Density-matrix bounds for trans-diphosphene (HPPH) as the orbital space grows

The model geometry is planar C2h, with these bond lengths in Å: P1–P2 2.03; P1–H1, P2–H2 1.44. Angle: H1–P1–P2 94°. Dihedral: H1–P1–P2–H2 180°. H(M) is the Coulomb Hamiltonian of 10 electrons in the 5 highest filled orbitals of restricted Hartree–Fock/def2-SVP and the first M − 5 of their MP2 natural virtual orbitals, with 11 inner orbitals (5 ag, 1 bg, 1 au, 4 bu) kept full. This finite model is defined by its integrals in double precision, and its lower bounds say nothing about the continuum.

Orbitals (C2h labels; main atomic weights; outer means beyond the valence shells):
1 (bu): mixed; P 3s 49%, H 1s 30%
2 (bu): in-plane π(P1–P2); P 3p 64%, P 3s 21%
3 (ag): σ(P–H, P–P); P 3p 58%, H 1s 40%
4 (ag): mixed; P 3p 75%, P 3s 16%
5 (au): π(P1–P2); P 3p 99%
6 (bg): π*(P1–P2); P 3p 99%
7 (bu): σ*(P1–P2); P 3p 79%, H 1s 9%
8 (ag): mixed; P 3p 49%, H 1s 33%, non-valence 14%
9 (bu): σ*(P–H, P–P); H 1s 27%, P 3p 24%, non-valence 34%
10 (bu): outer

E(M) is its lowest singlet eigenvalue, in millihartree (mEh) from the Hartree–Fock determinant Φ, at −682.3930 hartree. How tight are the lower bounds at M = 6, 7, 8, 9 and 10, and does a bound for one space hold in the next?

Energy bounds are rounded outwards (lower ones down, upper ones up), and the tabulated MP2, CCSD and CCSD(T) energies towards E. The gaps and percentages that follow come from the printed numbers, and are rounded up where marked ≤.

⟨H⟩ is linear in the one- and two-electron density matrices (the moments), so its minimum under conditions that every state obeys is a lower bound, here certified in interval arithmetic. The minimizing moments are called the optimum. With annihilators a, occupations n = a†a and their total N, ⟨B†B⟩ ≥ 0 for any linear combination B of monomials aa (D), a†a† (Q) or a†a (G). For aaa (T1) or a†aa (T2), the three-electron terms cancel in ⟨B†B + BB†⟩ ≥ 0. The moments are spin-invariant, and obey the sum rules ⟨X(N − 10)⟩ = ⟨XS_z⟩ = 0 for X = 1 or a†a.

The MP2 occupations of orbitals 6 to 10 are 0.062, 0.033, 0.019, 0.016, 0.012. Full CI gives the trial states Ψ, which are numerically exact.
M | determinants | totally symmetric singlet functions | distinct moments | E ≤
6 | C(6,5)² = 36 | 8 | 117 | −27.1374
7 | C(7,5)² = 441 | 59 | 203 | −45.8774
8 | C(8,5)² = 3,136 | 320 | 334 | −59.690
9 | C(9,5)² = 15,876 | 1,402 | 528 | −75.698
10 | C(10,5)² = 63,504 | 5,068 | 806 | −92.320

Lower bounds, each with its gap over the correlation energy −E(M) and its seconds:
M | DQ | DQG | DQG+T1 | DQG+T1+T2
6 | −27.1375 (≤ 0.00037%, 0.02) | −27.1375 (≤ 0.00037%, 0.05) | −27.1375 (≤ 0.00037%, 0.06) | −27.1375 (≤ 0.00037%, 0.2)
7 | −138.3 (201%, 0.03) | −48.61 (6.0%, 0.06) | −47.91 (4.4%, 0.1) | −45.9440 (0.15%, 0.6)
8 | −282 (372%, 0.05) | −69.56 (17%, 0.1) | −65.21 (9.2%, 0.2) | −59.971 (0.47%, 1.8)
9 | −528 (598%, 0.09) | −98.5 (30%, 0.2) | −84.93 (12%, 0.5) | −76.303 (0.80%, 5.5)
10 | −1000 (983%, 0.4) | −120.9 (31%, 0.6) | −104.00 (13%, 1.2) | −93.091 (0.84%, 14)
At M = 6 there are only two holes, for which Q is exact.

At M = 7 (moments are uncertified), the DQG optimum violates T1, for example on orbitals 3 [σ(P–H, P–P)], 4 [mixed], 5 [π(P1–P2)], 6 [π*(P1–P2)] and 7 [σ*(P1–P2)]. Take B₁ = a₄↑a₃↓a₃↑, B₂ = a₅↓a₅↑a₄↑, B₃ = a₆↓a₆↑a₄↑ and B₄ = a₇↓a₇↑a₄↑ (braces are anticommutators).
rounded mean of | Ψ | DQG
{B₁†, B₁} = n₃↑n₃↓n₄↑ + (1−n₃↑)(1−n₃↓)(1−n₄↑) = 1 − n₃↑ − n₃↓ − n₄↑ + n₃↑n₃↓ + n₃↑n₄↑ + n₃↓n₄↑ | 0.9828 | 0.9810
{B₂†, B₂} = n₄↑n₅↑n₅↓ + (1−n₄↑)(1−n₅↑)(1−n₅↓) | 0.9415 | 0.9361
{B₃†, B₃} = n₄↑n₆↑n₆↓ + (1−n₄↑)(1−n₆↑)(1−n₆↓) | 0.0456 | 0.0507
{B₄†, B₄} = n₄↑n₇↑n₇↓ + (1−n₄↑)(1−n₇↑)(1−n₇↓) | 0.0056 | 0.0049
{B₁†, B₂} = [n₄↑ + (1−n₄↑)]a†₃↑a†₃↓a₅↓a₅↑ = a†₃↑a†₃↓a₅↓a₅↑ | 0.0016 | −0.0006
{B₁†, B₃} = [n₄↑ + (1−n₄↑)]a†₃↑a†₃↓a₆↓a₆↑ = a†₃↑a†₃↓a₆↓a₆↑ | −0.0058 | 0.0039
{B₁†, B₄} = [n₄↑ + (1−n₄↑)]a†₃↑a†₃↓a₇↓a₇↑ = a†₃↑a†₃↓a₇↓a₇↑ | −0.0369 | −0.0462
{B₂†, B₃} = [n₄↑ + (1−n₄↑)]a†₅↑a†₅↓a₆↓a₆↑ = a†₅↑a†₅↓a₆↓a₆↑ | −0.1928 | −0.2027
{B₂†, B₄} = [n₄↑ + (1−n₄↑)]a†₅↑a†₅↓a₇↓a₇↑ = a†₅↑a†₅↓a₇↓a₇↑ | −0.0118 | −0.0053
{B₃†, B₄} = [n₄↑ + (1−n₄↑)]a†₆↑a†₆↓a₇↓a₇↑ = a†₆↑a†₆↓a₇↓a₇↑ | 0.0070 | 0.0064
For B = B₁ − 2B₂ − 10B₃ + 14B₄, the last column gives ⟨B†B + BB†⟩ = 0.9810 + 4×0.9361 + 100×0.0507 + 196×0.0049 + 4×0.0006 − 20×0.0039 − 28×0.0462 − 40×0.2027 + 56×0.0053 − 280×0.0064 = −0.2166, against 0.4716 in Ψ. Alone, this 4×4 block gains next to nothing.

At M = 7, the DQG optimum violates T2, for example on orbitals 5 [π(P1–P2)], 6 [π*(P1–P2)] and 7 [σ*(P1–P2)]. Take B₁ = a†₅↓a₇↑a₆↑, B₂ = a†₆↓a₇↑a₅↑ and B₃ = a†₇↓a₆↑a₅↑.
rounded mean of | Ψ | DQG
{B₁†, B₁} = (1−n₅↓)n₆↑n₇↑ + n₅↓(1−n₆↑)(1−n₇↑) = n₅↓ − n₅↓n₆↑ − n₅↓n₇↑ + n₆↑n₇↑ | 0.9354 | 0.9331
{B₂†, B₂} = n₅↑(1−n₆↓)n₇↑ + (1−n₅↑)n₆↓(1−n₇↑) | 0.0461 | 0.0491
{B₃†, B₃} = n₅↑n₆↑(1−n₇↓) + (1−n₅↑)(1−n₆↑)n₇↓ | 0.0048 | 0.0029
{B₁†, B₂} = −[n₇↑ + (1−n₇↑)]a†₆↑a†₆↓a₅↓a₅↑ = −a†₆↑a†₆↓a₅↓a₅↑ | 0.1928 | 0.2027
{B₁†, B₃} = [n₆↑ + (1−n₆↑)]a†₇↑a†₇↓a₅↓a₅↑ = a†₇↑a†₇↓a₅↓a₅↑ | −0.0118 | −0.0053
{B₂†, B₃} = −[n₅↑ + (1−n₅↑)]a†₇↑a†₇↓a₆↓a₆↑ = −a†₇↑a†₇↓a₆↓a₆↑ | −0.0070 | −0.0064
For B = B₁ − 5B₂ − 6B₃, the last column gives ⟨B†B + BB†⟩ = 0.9331 + 25×0.0491 + 36×0.0029 − 10×0.2027 + 12×0.0053 − 60×0.0064 = −0.0824, against 0.0543 in Ψ. Alone, this 3×3 block gives E ≥ −48.59, closing 0.7% of the gap.

At M = 8, the DQG optimum violates T1, for example on orbitals 2 [in-plane π(P1–P2)], 3 [σ(P–H, P–P)], 4 [mixed], 7 [σ*(P1–P2)] and 8 [mixed]. Take B₁ = a₇↑a₄↑a₃↑ and B₂ = a₈↑a₃↑a₂↑.
rounded mean of | Ψ | DQG
{B₁†, B₁} = n₃↑n₄↑n₇↑ + (1−n₃↑)(1−n₄↑)(1−n₇↑) = 1 − n₃↑ − n₄↑ − n₇↑ + n₃↑n₄↑ + n₃↑n₇↑ + n₄↑n₇↑ | 0.0035 | 0.0025
{B₂†, B₂} = n₂↑n₃↑n₈↑ + (1−n₂↑)(1−n₃↑)(1−n₈↑) | 0.0033 | 0.0008
{B₁†, B₂} = −[n₃↑ + (1−n₃↑)]a†₄↑a†₇↑a₈↑a₂↑ = −a†₄↑a†₇↑a₈↑a₂↑ | 0.0016 | 0.0023
In the last column the cross term's size exceeds the Cauchy–Schwarz limit √(0.0025×0.0008) = 0.0014. For B = B₁ − B₂, ⟨B†B + BB†⟩ = 0.0025 + 0.0008 − 2×0.0023 = −0.0013, against 0.0036 in Ψ. Alone, this 2×2 block gives E ≥ −69.52, closing 0.4% of the gap.

At M = 8, the DQG optimum violates T2, for example on orbitals 4 [mixed], 5 [π(P1–P2)], 6 [π*(P1–P2)] and 7 [σ*(P1–P2)]. Take B₁ = a†₄↓a₇↑a₅↑ and B₂ = a†₄↓a₆↑a₄↑.
rounded mean of | Ψ | DQG
{B₁†, B₁} = (1−n₄↓)n₅↑n₇↑ + n₄↓(1−n₅↑)(1−n₇↑) = n₄↓ − n₄↓n₅↑ − n₄↓n₇↑ + n₅↑n₇↑ | 0.0455 | 0.0535
{B₂†, B₂} = n₄↑(1−n₄↓)n₆↑ + (1−n₄↑)n₄↓(1−n₆↑) | 0.0071 | 0.0022
{B₁†, B₂} = [(1−n₄↓) + n₄↓]a†₅↑a†₇↑a₆↑a₄↑ = a†₅↑a†₇↑a₆↑a₄↑ | 0.0136 | 0.0148
In the last column the cross term's size exceeds the Cauchy–Schwarz limit √(0.0535×0.0022) = 0.0108. For B = B₁ − 3B₂, ⟨B†B + BB†⟩ = 0.0535 + 9×0.0022 − 6×0.0148 = −0.0155, against 0.0278 in Ψ. Alone, this 2×2 block gives E ≥ −69.50, closing 0.6% of the gap.

The best bounds enclose the fall in E at each step. The last two columns name the first trial state that lies below the smaller space's lower bound.
step | at least | at most | undercuts DQG | undercuts DQ
6 → 7 | −27.1375 − (−45.8774) = 18.7399 | −27.1374 − (−45.9440) = 18.8066 | M = 7 | M = 7
7 → 8 | −45.9440 − (−59.690) = 13.746 | −45.8774 − (−59.971) = 14.0936 | M = 8 | none here
8 → 9 | −59.971 − (−75.698) = 15.727 | −59.690 − (−76.303) = 16.613 | M = 9 | none here
9 → 10 | −76.303 − (−92.320) = 16.017 | −75.698 − (−93.091) = 17.393 | none here | none here
So a bound does not carry over: the best one for M = 6, 7, 8 or 9 is provably false in the next space.

Floating-point approximations, and the side of E(M) on which the bounds put them:
M | MP2 | CCSD | CCSD(T)
6 | −14.7 above | −27.1375 undecided | −27.1375 undecided
7 | −33.5 above | −45.29 above | −45.62 above
8 | −44.3 above | −58.85 above | −59.36 above
9 | −57.4 above | −74.45 above | −75.27 above
10 | −71.7 above | −90.70 above | −91.76 above
With all 30 virtual orbitals, MP2 gives −192.6.